27 free fermions in a polyomino of 15 squares

A B C D · ·
E F G H I J
K L M N O ·

A to O are unit squares. Spinless fermions fill the lowest 27 levels λₙ of the continuum −∇² in their union, which has hard walls. Bound each level and the total energy. Which level is sin πx sin πy?

Bounds are rounded outwards (lower ones down, upper ones up). Gaps and percentages come from the printed bounds.

With area 15, the Li–Yau bound on the sum is 2π×27²/15 ≥ 305.3. Cutting the region into rectangles, and freeing each side that isn't entirely wall, lowers every level. A rectangle's levels are π² times the sum of (half-waves/length)² along x and y:

piece | size | hard on | levels/π²
ABCDEFGHKLMN | 4×3 | left, bottom, top | (1/8)² + (1/3)² = 73/576; (3/8)² + (1/3)² = 145/576; (1/8)² + (2/3)² = 265/576; (5/8)² + (1/3)² = 289/576; (3/8)² + (2/3)² = 337/576; (5/8)² + (2/3)² = 481/576; (7/8)² + (1/3)² = 505/576; (1/8)² + 1 = 65/64; (3/8)² + 1 = 73/64; (7/8)² + (2/3)² = 697/576; (9/8)² + (1/3)² = 793/576; (5/8)² + 1 = 89/64; (9/8)² + (2/3)² = 985/576; (7/8)² + 1 = 113/64; (1/8)² + (4/3)² = 1033/576; (3/8)² + (4/3)² = 1105/576; (11/8)² + (1/3)² = 1153/576; (5/8)² + (4/3)² = 1249/576; (9/8)² + 1 = 145/64; (11/8)² + (2/3)² = 1345/576; too high: (7/8)² + (4/3)² = 1465/576
IJ | 2×1 | right, top | (1/4)² + (1/2)² = 5/16; (3/4)² + (1/2)² = 13/16; (5/4)² + (1/2)² = 29/16; (1/4)² + (3/2)² = 37/16; too high: (3/4)² + (3/2)² = 45/16
O | 1×1 | right, bottom | (1/2)² + (1/2)² = 1/2; (1/2)² + (3/2)² = 5/2; (3/2)² + (1/2)² = 5/2; too high: (3/2)² + (3/2)² = 9/2

Hard partitions raise every level:

piece | size | levels/π²
ABCDEFGHKLMN | 4×3 | (1/4)² + (1/3)² = 25/144; (1/2)² + (1/3)² = 13/36; (1/4)² + (2/3)² = 73/144; (3/4)² + (1/3)² = 97/144; (1/2)² + (2/3)² = 25/36; (3/4)² + (2/3)² = 145/144; (1/4)² + 1 = 17/16; 1 + (1/3)² = 10/9; (1/2)² + 1 = 5/4; 1 + (2/3)² = 13/9; (3/4)² + 1 = 25/16; (5/4)² + (1/3)² = 241/144; (1/4)² + (4/3)² = 265/144; 1 + 1 = 2; (5/4)² + (2/3)² = 289/144; (1/2)² + (4/3)² = 73/36; (3/4)² + (4/3)² = 337/144; (3/2)² + (1/3)² = 85/36; (5/4)² + 1 = 41/16; (3/2)² + (2/3)² = 97/36; 1 + (4/3)² = 25/9; (1/4)² + (5/3)² = 409/144; (1/2)² + (5/3)² = 109/36; (7/4)² + (1/3)² = 457/144; too high: (3/2)² + 1 = 13/4
IO | 1×2 | 1 + (1/2)² = 5/4; 1 + 1 = 2; too high: 1 + (3/2)² = 13/4
J | 1×1 | 1 + 1 = 2; too high: 1 + 2² = 5

Crouzeix–Raviart levels μₙ on triangles of diameter at most h give 1/λₙ ≤ 1/μₙ + (0.1893h)² (Liu). This proves λ₃₀ ≥ 30.8, which lets the Lehmann–Goerisch method turn 29 piecewise polynomial Ritz functions into lower bounds. Level by level, there are four lower bounds and two upper ones:

n | ≥ cut | ≥ enclosing 6×3 box | ≥ Liu | ≥ Lehmann | ≤ Ritz | ≤ partitioned
1 | 1.25 | 1.37 | 1.60 | 1.60700 | 1.60701 | 1.72
2 | 2.48 | 2.19 | 3.02 | 3.02886 | 3.02887 | 3.57
3 | 3.08 | 3.56 | 4.71 | 4.72697 | 4.72698 | 5.01
4 | 4.54 | 4.66 | 5.14 | 5.15750 | 5.15751 | 6.65
5 | 4.93 | 5.48 | 6.66 | 6.68284 | 6.68285 | 6.86
6 | 4.95 | 5.48 | 7.38 | 7.41424 | 7.41425 | 9.94
7 | 5.77 | 6.85 | 9.46 | 9.51244 | 9.51246 | 10.49
8 | 8.01 | 7.95 | 10.34 | 10.39628 | 10.39629 | 10.97
9 | 8.24 | 8.77 | 10.52 | 10.59523 | 10.59525 | 12.34
10 | 8.65 | 10.14 | 11.42 | 11.48492 | 11.48494 | 12.34
11 | 10.02 | 10.96 | 12.47 | 12.53907 | 12.53909 | 14.26
12 | 11.25 | 10.96 | 13.95 | 14.05075 | 14.05078 | 15.43
13 | 11.94 | 11.24 | 14.34 | 14.42213 | 14.42214 | 16.52
14 | 13.58 | 12.33 | 15.63 | 15.73446 | 15.73449 | 18.17
15 | 13.72 | 14.25 | 16.76 | 16.87299 | 16.87301 | 19.74
16 | 16.87 | 14.25 | 17.95 | 18.11585 | 18.11587 | 19.74
17 | 17.42 | 14.53 | 18.89 | 19.05224 | 19.05229 | 19.74
18 | 17.70 | 16.72 | 19.60 | 19.73920 | 19.73921 | 19.81
19 | 17.88 | 17.82 | 19.65 | 19.82750 | 19.82754 | 20.02
20 | 18.93 | 17.82 | 20.86 | 21.07854 | 21.07861 | 23.10
21 | 19.75 | 18.64 | 22.16 | 22.37024 | 22.37035 | 23.31
22 | 21.40 | 18.64 | 23.78 | 23.98905 | 23.98934 | 25.30
23 | 22.36 | 19.73 | 24.39 | 24.65785 | 24.65808 | 26.60
24 | 22.82 | 20.01 | 25.31 | 25.61071 | 25.61106 | 27.42
25 | 23.04 | 21.93 | 26.18 | 26.47489 | 26.47546 | 28.04
26 | 24.67 | 21.93 | 27.55 | 27.88187 | 27.88275 | 29.89
27 | 24.67 | 23.30 | 27.79 | 28.13216 | 28.13306 | 31.33

Below, bracketing sums the cut and partitioned columns, and the finer Liu row and the last row sum theirs. The other rows are separate runs. Rows with a polynomial degree use Lehmann–Goerisch and Ritz, on meshes that are plain or graded towards the re-entrant corners. Liu's totals are compared with the last upper bound.

method | size | total ≥ | total ≤ | gap/upper | time
bracketing | 3 and 3 pieces | 359 | 459 | 22% | –
Liu, h = 0.35 | 684 edges | 372.7 | – | 12% | 0.2 s
Liu, h = 0.088 | 11376 edges | 417.5 | – | 0.87% | 3.5 s
degree 2 | 205 functions | no bound, as Ritz value 29 is 31.71 | 436.9 | – | 40 ms
degree 3 | 487 functions | 415.8 | 422.1 | 1.5% | 0.1 s
degree 3, graded | 691 functions | 417.1 | 421.8 | 1.1% | 0.1 s
degree 5, graded | 2571 functions | 421.1557 | 421.1596 | 0.00093% | 0.5 s

The function sin πx sin πy vanishes on every grid line, so 2π² = 19.739… is an exact level. Only the enclosure of λ₁₈ contains it, so it is that level, and simple. It has 15 nodal domains, where Courant's theorem allows 18.